An expectation value from energy bounds for a cubic potential in three dimensions

(a) A particle in three dimensions has H = −∇² + V with V = 2r³ (ħ²/2m = 1). E₀ is its lowest energy with angular momentum ℓ = 1. Enclose ⟨r⟩₀, the average in the eigenstate of energy E₀.
(b) As in (a), with ℓ = 3.

Bounds are rounded outwards (lower ones down, upper ones up). Gaps and percentages come from the rounded numbers as printed.

(a) Writing ψ = rYf(r), with Y a spherical harmonic, makes f a radial function in 5 dimensions, with ∇²f = f″ + 4f′/r and weight r⁴.

If H + λO ≥ e, then E₀ + λ⟨O⟩₀ ≥ e. With an upper bound on E₀, each sign of λ bounds ⟨O⟩₀ from one side. Here O = r. The state f = e^(−a²r²/2) has ⟨rⁿ⁺²⟩/⟨rⁿ⟩ = (n + 5)/(2a²) and ⟨r⟩ = 8/(3√π·a), and kinetic energy 5a²/2. So ⟨H⟩ = 5a²/2 + 16/(√π·a³), which has a minimum near a = 1.40, and a = 7/5 gives E₀ ≤ 49/10 + 2000/(343√π) < 8.190. That decimal is used below.

For real W(r), integrating ‖f′ + Wf‖² by parts gives H = A†A + U, with A = d/dr + W and U = V + div W − W², where div W = W′ + 4W/r (it is enough to treat f that vanish near r = 0). As A†A ≥ 0, H ≥ inf U, and a number lies under U if the difference can be written with no negative term.

With λ = 4, V becomes 2r³ + 4r. For W = 5r/2 − 7/20 + 11/(80r),
  div W = 25/2 − 7/(5r) + 33/(80r²) and W² = 25r²/4 − 7r/4 + 81/100 − 77/(800r) + 121/(6400r²)
  U = 2r³ − 25r²/4 + 23r/4 + 1169/100 − 1043/(800r) + 2519/(6400r²)
  r²(U − 1221/100) = 2r⁵ − 25r⁴/4 + 23r³/4 − 13r²/25 − 1043r/800 + 2519/6400 = (r − 1/2)²[(r − 4/3)²(2r + 1/12) + (r − 7/6)² + 533/27000] + (27/2000)(r − 11/12)² ≥ 0
so H + 4O ≥ 1221/100 = 12.21. Hence ⟨O⟩₀ ≥ (1221/100 − 8.19)/4 = 201/200 = 1.005.

With λ = −4, V becomes 2r³ − 4r. For W = 5r/2 − 17/10 + 3/(5r),
  div W = 25/2 − 34/(5r) + 9/(5r²) and W² = 25r²/4 − 17r/2 + 589/100 − 51/(25r) + 9/(25r²)
  U = 2r³ − 25r²/4 + 9r/2 + 661/100 − 119/(25r) + 36/(25r²)
  r²(U − 173/50) = 2r⁵ − 25r⁴/4 + 9r³/2 + 63r²/20 − 119r/25 + 36/25 = (r − 2/3)²[(r − 4/3)²(2r + 4/3) + (5/12)(r − 7/5)²] + 16r/2025 + 143/6075 ≥ 0
so H − 4O ≥ 173/50 = 3.46. Hence ⟨O⟩₀ ≤ (173/50 − 8.19)/(−4) = 473/400 < 1.183.

So 1.005 ≤ ⟨r⟩₀ ≤ 1.183, a gap of 53% of the observable's standard deviation (0.334). Numerically (uncertified) ⟨r⟩₀ ≈ 1.0806. On the same scale the lower bound misses it by 23%, and the upper by 31%.

(b) Writing ψ = r³Yf(r), with Y a spherical harmonic, makes f a radial function in 9 dimensions, with ∇²f = f″ + 8f′/r and weight r⁸.

The state f = e^(−a²r²/2) has ⟨rⁿ⁺²⟩/⟨rⁿ⟩ = (n + 9)/(2a²) and ⟨r⟩ = 128/(35√π·a), and kinetic energy 9a²/2. So ⟨H⟩ = 9a²/2 + 256/(7√π·a³), which has a minimum near a = 1.47, and a = 22/15 gives E₀ ≤ 242/25 + 108000/(9317√π) < 16.220. That decimal is used below.

For real W(r), integrating ‖f′ + Wf‖² by parts gives H = A†A + U, with A = d/dr + W and U = V + div W − W², where div W = W′ + 8W/r (it is enough to treat f that vanish near r = 0).

With λ = 3, V becomes 2r³ + 3r. For W = 7r/3,
  div W = 21 and W² = 49r²/9
  U = 2r³ − 49r²/9 + 3r + 21
  U − 999/50 = 2r³ − 49r²/9 + 3r + 51/50 = 2r(r − 3/2)² + (5/9)(r − 27/20)² + 3/400 ≥ 0
so H + 3O ≥ 999/50 = 19.98. Hence ⟨O⟩₀ ≥ (999/50 − 16.22)/3 = 94/75 > 1.253.

With λ = −3, V becomes 2r³ − 3r. For W = 3r − 12/5 + 29/(25r),
  div W = 27 − 96/(5r) + 203/(25r²) and W² = 9r² − 72r/5 + 318/25 − 696/(125r) + 841/(625r²)
  U = 2r³ − 9r² + 57r/5 + 357/25 − 1704/(125r) + 4234/(625r²)
  r²(U − 1179/100) = 2r⁵ − 9r⁴ + 57r³/5 + 249r²/100 − 1704r/125 + 4234/625 = (r − 11/10)²[(r − 8/5)²(2r + 4/5) + (r − 37/20)² + 3/200] + (1/16)(r − 369/250)² + 49/62500 ≥ 0
so H − 3O ≥ 1179/100 = 11.79. Hence ⟨O⟩₀ ≤ (1179/100 − 16.22)/(−3) = 443/300 < 1.477.

So 1.253 ≤ ⟨r⟩₀ ≤ 1.477, a gap of 70% of the observable's standard deviation (0.321). Numerically (uncertified) ⟨r⟩₀ ≈ 1.4092. On the same scale the lower bound misses it by 49%, and the upper by 21%.